The 2pσ level of NeN¹⁶⁺ at R = 0.8 bohr

An electron in ℝ³ has H = −½Δ − 10/r_A − 7/r_B in atomic units, with A and B fixed 0.8 apart. In ξ = (r_A+r_B)/0.8 and η = (r_B−r_A)/0.8, 2pσ has axial angular momentum m = 0, no node in ξ and one node in η. We enclose the 2pσ eigenvalue E.

Bounds are rounded outwards (lower ones down, upper ones up). Gaps and percentages come from the printed numbers, unless stated otherwise.

At R = 0 the level is the 2p state of charge 17, at −289/8. 1sσ and 2pσ never cross, so at large R they end at −50 (n = 1 on A) and −49/2 (n = 1 on B), 2pσ with parabolic numbers n₁ = 0, n₂ = 0. The multipole series −49/2 − 10/R estimates −37.00, without proof.

With E = −(25/8)p², 2r_Ar_B(H−E) splits into
X = −∂(ξ²−1)∂ + p²(ξ²−1) − 13.6ξ on ξ > 1 and Y = −∂(1−η²)∂ + p²(1−η²) − 2.4η on |η| < 1.
Let α be X's lowest eigenvalue, and β Y's second. Both grow with p, and they cancel at the p of 2pσ. So any p and λ with α ≥ λ ≥ −β prove E ≥ −(25/8)p², and the reverse inequalities prove the reverse.

For a lower bound take p = 3.46 and λ = −7.73, and put ν = 13.6/2p = 340/173 and x = 6.92(ξ−1). Expand in Laguerre functions, f = e^(−x/2) Σ cₖLₖ(x). X is the diagonal 13.84(k+1/2) − ν(ν−1) − 13.6, plus D†D with D = x d/dx + x/2 − 167/173. D†D is a sum of squares that link neighbouring k. Dropping the squares that reach k ≥ 2 can only lower X + 7.73. It leaves a diagonal tail ≥ 26.8 and this form, exact in the proof and rounded here:
−0.8472c₀² + 12.99c₁² + (0.9653c₀ + c₁)².
Gaussian elimination, here and below on the exact form, gives the pivots 0.0847 (c₀), 2.99 (c₁). Each negative one counts an eigenvalue under λ, and with no negative pivot, α ≥ −7.73.

On series Σ (2l+1)uₗPₗ(η) of Legendre polynomials, Y − 7.73 has the form Σ [(2l+1)(l²+l−10.13)uₗ² + 2.4(l+1)(uₗ−uₗ₊₁)² + 11.9716(l+1)(l+2)(uₗ−uₗ₊₂)²/(2l+3)]. Dropping the squares that reach l ≥ 7 leaves a tail ≥ 45.87 and this symmetric 7×7 band matrix:
l | diagonal | to l+1 | to l+2 | pivot
0 | 0.2511 | −2.4 | −7.981 | 0.251
1 | −2.824 | −4.8 | −14.37 | −25.8
2 | 19.85 | −7.2 | −20.52 | 21.4
3 | 70.86 | −9.6 | −26.60 | 11.2
4 | 163.6 | −12 | −32.65 | 79.4
5 | 271.6 | −14.4 | – | 175
6 | 461.4 | – | – | 448
With one negative pivot, β ≥ 7.73 and E ≥ −(25/8)(3.46)² ≥ −37.42.

For an upper bound keep every square, but set the coefficients with k ≥ 2 or l ≥ 7 to zero, which can only raise α and β. At p = 3.45, λ = −7.73 and ν = 136/69, X + 7.73 gives
−0.8839c₀² + 12.92c₁² + (0.9710c₀ + c₁)² + (−0.02899c₁)²,
which is about −0.31 at (c₀, c₁) = (11, −1), so α < −7.73. Y − 7.73 gives Σ [(2l+1)(l²+l−10.13)uₗ² + 2.4(l+1)(uₗ−uₗ₊₁)² + 11.9025(l+1)(l+2)(uₗ−uₗ₊₂)²/(2l+3)]:
l | diagonal | to l+1 | to l+2 | pivot
0 | 0.205 | −2.4 | −7.935 | 0.205
1 | −2.907 | −4.8 | −14.28 | −31.0
2 | 19.69 | −7.2 | −20.40 | 20.4
3 | 70.62 | −9.6 | −26.45 | 7.13
4 | 163.3 | −12 | −32.46 | 31.2
5 | 309.9 | −14.4 | – | −62.9
6 | 522.4 | – | – | 595
With 2 negative pivots, β < 7.73 and E < −37.19.

Keeping N Laguerre and L Legendre terms, and tuning p, gives these bounds on E. The spreads are the distances between the two bounds on α, and on β, at the true p.
N | L | α spread | β spread | lower | upper | gap/(−E) | time
0 | 0 | – | – | −153 | none | – | 6 ms
2 | 3 | 4×10⁻⁶ | 4 | −68.0 | −35.5 | 87% | 8 ms
2 | 5 | 4×10⁻⁶ | 0.2 | −38.01 | −37.20 | 2.2% | 8 ms
2 | 7 | 4×10⁻⁶ | 0.001 | −37.2466 | −37.2410 | 0.015% | 7 ms
2 | 9 | 4×10⁻⁶ | 3×10⁻⁶ | −37.241255 | −37.241222 | 8.9×10⁻⁵% | 7 ms
3 | 11 | 2×10⁻⁸ | 3×10⁻⁹ | −37.241225109 | −37.241225011 | 2.6×10⁻⁷% | 8 ms
The first row, with no squares, solves 2p + 6.8/p − 46.24/p² = 14. With long cuts but one whole group of squares omitted, the bound is −102 without p²(1−η²) (174% too low), −60.6 without 2.4(1−η) (63% too low) and −40.6 without D†D (9.0% too low). The estimate −37.00 was 0.65% too high.

Uncertified, the eigenfunctions of X and Y for 2pσ have ⟨ξ⟩ = 1.166, ⟨ξ²⟩ = 1.387, ⟨η⟩ = −0.787 and ⟨η²⟩ = 0.676. So ⟨1/r_A⟩ = (5/2)(1.166 − 0.787)/(1.387 − 0.676) = 1.33, ⟨1/r_B⟩ = (5/2)(1.166 + 0.787)/(1.387 − 0.676) = 6.87. Their unrounded values give ⟨−½Δ⟩ = 24.2 and, by the virial theorem, dE/dR = 16.

Changing the number of ξ nodes from 0, cuts that reach a gap of 0.01% before rounding give:
level | ξ, η nodes | p | N | L | E
2pσ | 0, 1 | 3.5 | 2 | 8 | [−37.242, −37.241]
3pσ | 1, 1 | 2.2 | 3 | 6 | [−14.671, −14.669]
4pσ | 2, 1 | 1.6 | 5 | 6 | [−8.2686, −8.2684]
5pσ | 3, 1 | 1.3 | 6 | 6 | [−5.3464, −5.3463]
6pσ | 4, 1 | 1.1 | 10 | 5 | [−3.7487, −3.7483]
Written as −289/(2(n−δ)²), their midpoints have the quantum defects δ ≈ 0.030, −0.138, −0.180, −0.199 and −0.209.